Bosons with three-body repulsion on the ladder with unequal legs at filling 1

Each site of the infinite ladder with unequal legs (one leg of A sites and one of B sites) holds any number of bosons, n = b†b. An A site (1/2 of all) has 2 AA bonds and 1 rung bond, and a B site has 2 BB bonds and 1 rung bond.
H = −Σ_AA K_ij − 2 Σ_BB K_ij − ¼ Σ_rung K_ij + Σ u_i, with K_ij = b_i†b_j + h.c. and u = 5n(n − 1) + 10n(n − 1)(n − 2), to which B sites add 16n.
Bound e, the lowest energy per site at mean density ⟨n⟩ = 1.

Bounds and percentage ranges are rounded outwards (lower ends down, upper ends up), and the tail's coefficients down. Gaps and other percentages come from the printed numbers.

Anderson's bound writes H as a sum of overlapping cluster Hamiltonians h, each at least its lowest level. A chemical potential handles the density: replacing u by v = u − 12n shifts e by −12. Each h conserves N = Σ n, so small N can be diagonalized (levels at or near the minimum are rounded down, to certified floors). For the tail of large N, h is bounded by a sum of one-site floors, since ±K_ij ≤ n_i + n_j.
An AA bond has h = −K₁₂ + (4/9)(v₁ + v₂). On |1, 1⟩, |2, 0⟩ (symmetrized) it is [−32/3, −2; −2, −56/9]. For N = 0…4 the lowest levels are 0, −6.333, −11.434, −13.6353, −12.826. For whole n the floor is (40/9)n³ − (100/9)n² + (1/3)n ≥ 30n − 69 on each end, so h ≥ 30N − 138, which is at least 12 from N = 5 on.
A BB bond has h = −2K₁₂ + (8/17)(v₁ + v₂). On |1, 1⟩, |2, 0⟩ (symmetrized) it is [64/17, −4; −4, 144/17]. For N = 0…2 the lowest levels are 0, −0.1177, 1.477. For whole n the floor is (80/17)n³ − (200/17)n² + (118/17)n ≥ 5n − 94/17 on each end, so h ≥ 5N − 188/17, which is at least 3.9411 from N = 3 on.
A rung bond, from A to B, has h = −¼K₁₂ + (1/9)v₁ + (1/17)v₂. On |0, 2⟩, |1, 1⟩, |2, 0⟩ it is [18/17, −¼√2, 0; −¼√2, −56/51, −¼√2; 0, −¼√2, −14/9]. For N = 0…3 the lowest levels are 0, −1.372, −1.7585, −1.546. For whole n the floor is (10/9)n³ − (25/9)n² + (1/12)n ≥ 0.6n − 293/90 on A and (10/17)n³ − (25/17)n² + (59/68)n ≥ 0.6n − 109/170 on B, so h ≥ 0.6N − 3.8968, which is at least −1.4968 from N = 4 on.
So e ≥ 12 + 1/2 × (−13.6353) + 1/2 × (−0.1177) + 1/2 × (−1.7585) ≥ 4.244.

Trial states bound e from above. The best Gutzwiller product of one-site states that was found has probabilities P(0), P(1), … ≈ 0.002, 0.218, 0.779, 0.001, <0.001, … with |⟨b⟩| = 0.65 on A, and 0.785, 0.210, 0.005, <0.001, … with |⟨b⟩| = 0.45 on B. From its unrounded amplitudes, on-site energy 5.7324 and hopping −0.9087 give e ≤ 4.824. Products of clusters of 2 sites, holding 1/2 of the AA bonds and 1/2 of the BB bonds, give 4.781. Matrix-product states of bond dimension 2, 4, 8 and 12 give 4.747, 4.714, 4.705 and 4.704.

In the table, a cluster's bonds first have equal weights within a class, each with its share of its ends. Then each u, n and bond gets its own weight. The chemical potential is optimized for every entry. Sectors up to the listed N are certified one by one, on symmetric states, which hold the lowest level by Perron–Frobenius. A star is all the bonds at one site. A double star is a bond and every bond that touches it. 'With all neighbours' adds every adjacent site, and all bonds among them. Gaps from the reweighted bounds to 4.704 are relative to T = 1.18, the size of the hopping energy in the matrix-product state.
clusters | sites | N ≤ | states in the largest sector | e ≥ (equal) | e ≥ (reweighted) | gap | seconds
bonds | 2, 2, 2 | 24 | 25 | 4.245 | 4.284 | 36% | 0.7
stars | 4, 4 | 10 | 161 | 4.521 | 4.555 | 13% | 0.8
4-rings | 4 | 10 | 146 | 4.431 | 4.431 | 23% | 0.2
double stars | 6, 6, 6 | 15 | 7752 | 4.570 | 4.620 | 7.1% | 19
two 4-rings on one bond | 6 | 15 | 7872 | 4.558 | 4.564 | 12% | 6
bonds with all neighbours | 6, 6, 6 | 15 | 7872 | 4.580 | 4.623 | 6.9% | 17

Once averaged over the lattice's symmetries, a state has the same ⟨n⟩, ⟨u⟩ and ⟨K⟩ throughout each class, and reweighting exploits that. The optimum of the equally weighted bonds with all neighbours has these uncertified averages (leaving out a cluster whose bonds' best weights are nearly 0, where any missing share lies):
part | averages | its best share of the class's u or K
α: 2 A sites of degree 3 | ⟨n⟩ = 1.73, ⟨u⟩ = 7.43 | 0.69
β: 2 A sites of degree 1 | ⟨n⟩ = 1.78, ⟨u⟩ = 8.01 | 0.26
γ: 2 B sites of degree 2 | ⟨n⟩ = 0.49, ⟨u⟩ = 7.95 | 0.26
1 AA bond α–α | ⟨K⟩ = 1.35 | 0.43
2 AA bonds α–β | ⟨K⟩ = 1.34 | 0.53
2 rung bonds α–γ | ⟨K⟩ = 0.52 | 0.69
1 BB bond γ–γ | ⟨K⟩ = 0.98 | 0.14
δ: 2 B sites of degree 3 | ⟨n⟩ = 0.27, ⟨u⟩ = 4.30 | 0.55
ε: 2 B sites of degree 1 | ⟨n⟩ = 0.22, ⟨u⟩ = 3.47 | 0.18
ζ: 2 A sites of degree 2 | ⟨n⟩ = 1.53, ⟨u⟩ = 5.37 | 0.04
1 BB bond δ–δ | ⟨K⟩ = 0.53 | 0.38
2 BB bonds δ–ε | ⟨K⟩ = 0.48 | 0.48
2 rung bonds δ–ζ | ⟨K⟩ = 0.44 | 0.30
1 AA bond ζ–ζ | ⟨K⟩ = 2.03 | 0.03
After reweighting, ⟨u⟩ = 7.34 on A sites, ⟨u⟩ = 4.53 on B sites, ⟨K⟩ = 1.37 on AA bonds, ⟨K⟩ = 0.63 on rung bonds and ⟨K⟩ = 0.55 on BB bonds. Leaving the weights of n, of u or of the bonds unoptimized gives 4.605, 4.603 or 4.597. With all weights free, also making equivalent sites agree on every P(n) up to n = 4 gives 4.624. Thus 4.624 ≤ e ≤ 4.704, and the Gutzwiller bound is too high by 10% to 17% of T.

With the hopping scaled by s, using reweighted two 4-rings on one bond:
s | e ≥ | Gutzwiller e ≤ | its largest |⟨b⟩|
1/4 | 4.991 | 5.001 | 0
1/2 | 4.965 | 5.001 | 0
3/4 | 4.891 | 4.986 | 0.40
5/4 | 4.175 | 4.552 | 0.75
3/2 | 3.757 | 4.211 | 0.80
2 | 2.796 | 3.392 | 0.86
As e is concave in s, the true hopping energy at s = 1 is at least (3.757 − 4.704)/0.5 = −1.894 and at most (4.704 − 4.891)/0.25 = −0.748.